Weighted cluster bounds for the periodic Anderson model on the dimerized chain at n = 4/3

Spin-½ electrons move on an infinite one-dimensional lattice with sites A and B in each cell. Each site i also has a second orbital, labelled i′. Each cell's bonds, with the far end's cell offset in brackets, are of two types:
  α (strong): A–B, with t = 1
  β (weak): B–A(1), with t = 0.8
Each site has two bonds.

  H = −Σ_bonds t T_ij + Σ_sites [U₂ d_i′ + ε′ n_i′ − v T_ii′],

with T_ij = Σ_σ (c†_iσ c_jσ + h.c.), n_i = n_i↑ + n_i↓ and d_i = n_i↑ n_i↓. Here U₂ = 4, ε′ = −2 and v = 1.5. There are n = 4/3 electrons per site, or 8/3 per cell, and e is the ground-state energy per site. How well do clusters of 2 to 4 sites, and stars, bound e from below?

Bounds are rounded outwards (lower ones down, upper ones up), and levels are rounded down unless marked “about”. Unless stated otherwise, gaps and percentages come from the printed numbers.

Single bonds. Sharing each site's terms equally among its bonds writes H − μ Σ (n_i + n_i′), with μ = −2, as a sum of two-site operators h.
  α, 1 per cell: h = −T_12 − 0.75(T_11′ + T_22′) + 2(d_1′ + d_2′) + (n_1 + n_2). With N = 0 to 8 electrons the lowest levels are 0, −0.75, −1.3960, −1.4018, −0.8688, 0.5982, 2.6040, 5.25 and 8.
  β, 1 per cell: h = −0.8 T_12 − 0.75(T_11′ + T_22′) + 2(d_1′ + d_2′) + (n_1 + n_2). The levels are 0, 0.1 − 0.05√229 ≥ −0.6567, −1.1941, −1.1654, −0.6230, 0.8346, 2.8059, 6.1 − 0.05√229 ≥ 5.3433 and 8.
A cell has ⟨Σ (n_i + n_i′)⟩ = 8/3, so e ≥ [−1.4018 − 1.1941 − 2 × 8/3]/2 ≥ −3.9647.

Stars. Give each site its own terms, with μ = −1.5, and half of each of its bonds. Its neighbours then enter through a single orbital 2, with hopping ½√(Σt²).
  Σt² = 1² + 0.8², so h = −√0.41 T_12 − 1.5 T_11′ + 4 d_1′ − 0.5 n_1′ + 1.5 n_1, with lowest levels 0, −1.3738, −1.9480, −1.8447, −1.3005, 1.6756 and 6 for N = 0 to 6.
So e ≥ [2 × (−1.9480) − 1.5 × 8/3]/2 = −3.9480.

Upper bounds come from trial states. Uncorrelated sites, filled at random so as to minimize just the on-site terms, have energy about −3.2559. A Hartree–Fock state (local spins up to 0.33 per orbital, a net spin of 0.33 per site) gives e ≤ −3.6210. Matrix-product states of bond dimension 16, 40 and 100 give e ≤ −3.6821, −3.6870 and −3.6880. A gap is the distance from a lower bound to −3.6880, relative to the energy −3.2559 + 3.6880 = 0.4321 gained over the uncorrelated sites.

Anderson's clusters. Averaging a ground state over the lattice's symmetries keeps its energy and gives equivalent terms equal means. All sites are equivalent. So if a cluster operator h has the same total coefficient, for each type of term, as one cell of H − μ Σ (n_i + n_i′), then 2e − (8/3)μ = ⟨h⟩, which is at least the lowest level λ of h over all sectors of particle number and Sᶻ. Each bound has its own best μ, and a cluster's means refer to a mixture of the lowest states of h with the right density. The table gives the lower bound on e when each total is shared equally, and when the shares are optimized. Sites are named by position, so B1 is site B of cell 1.
row | sites | bonds | largest sector | equal weights | optimized | gap | seconds
(a) | A0 B0 A1 | 1α 1β | 400 | −3.8327 | −3.7976 | 25% | 0.4
(b) | A0 B0 A1 B1 | 2α 1β | 4900 | −3.7787 | −3.7439 | 13% | 8

Number the sites as listed, from 1. Row (a) has bonds α 12, β 23. In its certificate, at μ = −1.78, h is the sum over rows of the coefficient times the average of the operators.
operators | equal share | mean at equal shares (uncertified) | optimized coefficient, rounded
T_ii′, total −3:
  T_11′ | 1/3 | 1.11 | −0.98
  T_22′ | 1/3 | 1.28 | −1.3
  T_33′ | 1/3 | 1.02 | −0.72
d_i′, total 8:
  d_1′ | 1/3 | 0.03 | 2.28
  d_2′ | 1/3 | 0.04 | 4.18
  d_3′ | 1/3 | 0.03 | 1.54
n_i′, total −0.44:
  n_1′ | 1/3 | 0.80 | 0.02
  n_2′ | 1/3 | 0.62 | −0.5
  n_3′ | 1/3 | 0.79 | 0.04
n_i, total 3.56:
  n_1 | 1/3 | 0.58 | 1.09
  n_2 | 1/3 | 0.75 | 1.72
  n_3 | 1/3 | 0.46 | 0.75
The terms that leave no choice add −T_12 − 0.8 T_23.
With 0, 1, 2, … electrons the lowest levels are about 0.00, −1.32, −2.27, −2.69, −2.849, −2.76, −2.08, −0.59, 1.37, 3.46, 6.19, 9.79, 14.24. The proved minimum gives e ≥ [−2.8491 − 1.78 × 8/3]/2 ≥ −3.7979. A separate certificate, not shown, has less rounded coefficients, and its own minimum over all particle numbers gives −3.7976. Equal weights let ⟨n_2⟩ exceed ⟨n_3⟩ by 0.29, and the optimum brings both to about 0.59.

Reweighting (a) gains 0.0351, or 24% of its gap at equal weights. By the unrounded bounds of separate runs, reweighting only n_i′ with n_i gives 80% of that gain, only T_ii′ gives 23% and only d_i′ gives 2%. Reweighting all but n_i′ with n_i gives 35%, all but T_ii′ gives 82% and all but d_i′ gives 84%.

The gap 0.1096 of (a) splits among the terms of H by the difference of their uncertified means:
term | coefficient per site | mean in the bound | in the best trial state | part of the gap
T_ii′ | −1.5 | 1.1411 | 1.1625 | −0.032
T_ij on α bonds | −0.5 | 0.8326 | 0.7234 | 0.055
T_ij on β bonds | −0.4 | 0.7738 | 0.5780 | 0.078
d_i′ | 4 | 0.0326 | 0.0379 | 0.021
n_i′ | −2 | 0.7453 | 0.7515 | −0.012

Result: −3.7439 ≤ e ≤ −3.6880, a gap of 13%. The lower bound comes from row (b), by a separate certificate that is not shown. The best mean-field energy found, −3.6210, is too high by 0.0670 to 0.1229.